Classical Heisenberg spins on the cation lattice of the Th₃P₄ structure type, with J₁ and J₂

The infinite cation lattice of the Th₃P₄ structure type has sites (1,0,−2), (−2,1,0), (2,3,0), (0,−2,1), (3,0,2), (0,2,3), repeated with periods (4,4,4), (4,−4,4) and (−4,4,4), with metric R² = x² + y² + z². Each site has a classical unit vector S in three dimensions, and H = Σ J Sᵢ·Sⱼ, counting each pair once, with couplings labelled by symmetry class.

class | R² | example | pairs per site
1 | 14 | (−2,1,0) to (0,−2,1) | 4
2 | 20 | (−2,1,0) to (2,3,0) | 2

Bound the ground-state energy per site, E₀, for (J₁, J₂) = (12, 13), (3, 2), (−5, 1) and (−6, 1).

Upper bounds given as decimals are rounded up. Gaps come from the printed bounds.

The Luttinger–Tisza method relaxes |S| = 1 on every site to ⟨|S|²⟩ = 1 on average. The energy is then a quadratic form in Fourier modes, so E₀ ≥ min λ(k), where λ is the lowest eigenvalue of Λ = ½ Σ J e^(ik·r), summed over the separations r from one sublattice to another. Here k·r = ux + vy + wz, and the sublattices are those of (0,2,3), (2,3,0), (3,0,2), (0,−2,1), (1,0,−2) and (−2,1,0). The nonzero upper entries are
Λ₁₂ = (1/2)J₁(e^(i(2u+v−3w)) + e^(i(−2u−3v+w)))
Λ₁₃ = (1/2)J₁(e^(i(3u−2v−w)) + e^(i(−u+2v+3w)))
Λ₁₄ = (1/2)J₂(e^(i(4u+2w)) + e^(i(4v−2w)) + e^(i(−4v−2w)) + e^(i(−4u+2w)))
Λ₁₅ = (1/2)J₁(e^(i(u−2v+3w)) + e^(i(−3u+2v−w)))
Λ₁₆ = (1/2)J₁(e^(i(2u+3v+w)) + e^(i(−2u−v−3w)))
Λ₂₃ = (1/2)J₁(e^(i(u−3v+2w)) + e^(i(−3u+v−2w)))
Λ₂₄ = (1/2)J₁(e^(i(2u−v−3w)) + e^(i(−2u+3v+w)))
Λ₂₅ = (1/2)J₁(e^(i(3u+v+2w)) + e^(i(−u−3v−2w)))
Λ₂₆ = (1/2)J₂(e^(i(4u−2v)) + e^(i(2v+4w)) + e^(i(2v−4w)) + e^(i(−4u−2v)))
Λ₃₄ = (1/2)J₁(e^(i(u+2v+3w)) + e^(i(−3u−2v−w)))
Λ₃₅ = (1/2)J₂(e^(i(2u+4v)) + e^(i(2u−4v)) + e^(i(−2u+4w)) + e^(i(−2u−4w)))
Λ₃₆ = (1/2)J₁(e^(i(3u+v−2w)) + e^(i(−u−3v+2w)))
Λ₄₅ = (1/2)J₁(e^(i(u+2v−3w)) + e^(i(−3u−2v+w)))
Λ₄₆ = (1/2)J₁(e^(i(2u−v+3w)) + e^(i(−2u+3v−w)))
Λ₅₆ = (1/2)J₁(e^(i(u−3v−2w)) + e^(i(−3u+v+2w)))

Symmetric points of the zone, with some exact eigenvalues, are:
k₁ = (0°, 0°, 0°): −2J₂ (×3), 2J₂ − 2J₁ (×2), 4J₁ + 2J₂
k₂ = (45°, 0°, 0°): 0 (×6)
k₃ = (22.5°, 22.5°, 0°)
k₄ = (22.5°, 22.5°, 22.5°): −2J₁ (×2), J₁ (×4)

For (12, 13), in terms of each class's mean C = ⟨Sᵢ·Sⱼ⟩, the energy per site is E = 48C₁ + 26C₂ ≥ −74. A squared sum of the spins a, b, c, … of a cluster is never negative, and averaging it over the cluster's symmetry images constrains these means. Brackets give the classes of its pairs.
On the tetrahedron a (1,0,−2), b (−1,4,−2), c (−2,1,0), d (2,3,0) [ac, ad, bc, bd in class 1; ab, cd in 2], ⟨|a + b + c + d|²⟩ = 4 + 8C₁ + 4C₂, so L₁ = 1 + 2C₁ + C₂ ≥ 0. So E + 26 = 24L₁ + 2(1 + C₂) ≥ 0.
In floating point, λ = −26, 0, −20.4411, −24 at the symmetric points. The least found is −26, at k₁.
Collinear spins at azimuth k·r + φ on the site at r (one φ for each sublattice), with k = (0°, 0°, 0°), φ = (0°, 180°, 180°, 180°, 0°, 0°), all at polar angle 90° (as whenever none is given), have C = (0, −1) and E = −26. So E₀ = −26. Relative to the size of the upper bound, the gaps were 185% (bonds) and 0 (squares). The lower bound used only ⟨|S|²⟩ = 1, so it holds for every mode. The uniform mode has eigenvalue 74, so at magnetization M, E ≥ −26 + 100M², and a field h ≥ 200, which adds −hM, saturates the spins.

For (3, 2), E = 12C₁ + 4C₂ ≥ −16.
On the equilateral triangle a (1,0,−2), b (−2,1,0), c (0,−2,1) [all pairs in class 1], ⟨|a + b + c|²⟩ = 3 + 6C₁, so L₂ = 1 + 2C₁ ≥ 0. So E + 6 = 4L₁ + 2L₂ ≥ 0.
Here λ = −4, 0, −4.8567, −6 at the symmetric points. The least found is −6, at k₄.
Coplanar spins with k = (23.5°, 21.5°, 21.5°), φ = (0°, −150°, 104.3°, −0.7°, −165°, 29.3°) have C = (−0.43203, −0.00058) and E ≤ −5.1866. Noncoplanar spins with k = (22.5°, 22.5°, 22.5°), φ = (0°, 180°, 0°, 0°, −135°, 135°) and polar angles (0°, 98.5°, 98.5°, 104.8°, 98.5°, 98.5°) have C = (−0.4178, −0.0706) and E ≤ −5.2960. Noncoplanar spins, optimized in the 24-site cell with periods (8,8,0), (8,0,8), (0,8,8) (directions not listed), have C = (−0.47855, 0) and E ≤ −5.7426. So −6 ≤ E₀ ≤ −5.7426. The gaps were 179% (bonds) and 4.5% (squares).

For (−5, 1), E = −20C₁ + 2C₂ ≥ −22.
On (1,0,−2), (−2,1,0), (2,3,0) [ab, ac in 1; bc in 2], ⟨|2a − b − c|²⟩ = 6 − 8C₁ + 2C₂, so L₃ = 3 − 4C₁ + C₂ ≥ 0. So E + 18 = 2L₃ + 12(1 − C₁) ≥ 0.
Here λ = −18, 0, −8.3681, −5 at the symmetric points. The least found is −18, at k₁.
Collinear spins with k = (0°, 0°, 0°), φ = (0°, 0°, 0°, 0°, 0°, 0°) have C = (1, 1) and E = −18. So E₀ = −18. The gaps were 22% (bonds) and 0 (squares).

For (−6, 1), E = −24C₁ + 2C₂ ≥ −26. Better, E + 22 = 2L₃ + 16(1 − C₁) ≥ 0.
Here λ = −22, 0, −10.0929, −6 at the symmetric points. The least found is −22, at k₁.
Collinear spins with k = (0°, 0°, 0°), φ = (0°, 0°, 0°, 0°, 0°, 0°) have C = (1, 1) and E = −22. So E₀ = −22. The gaps were 18% (bonds) and 0 (squares).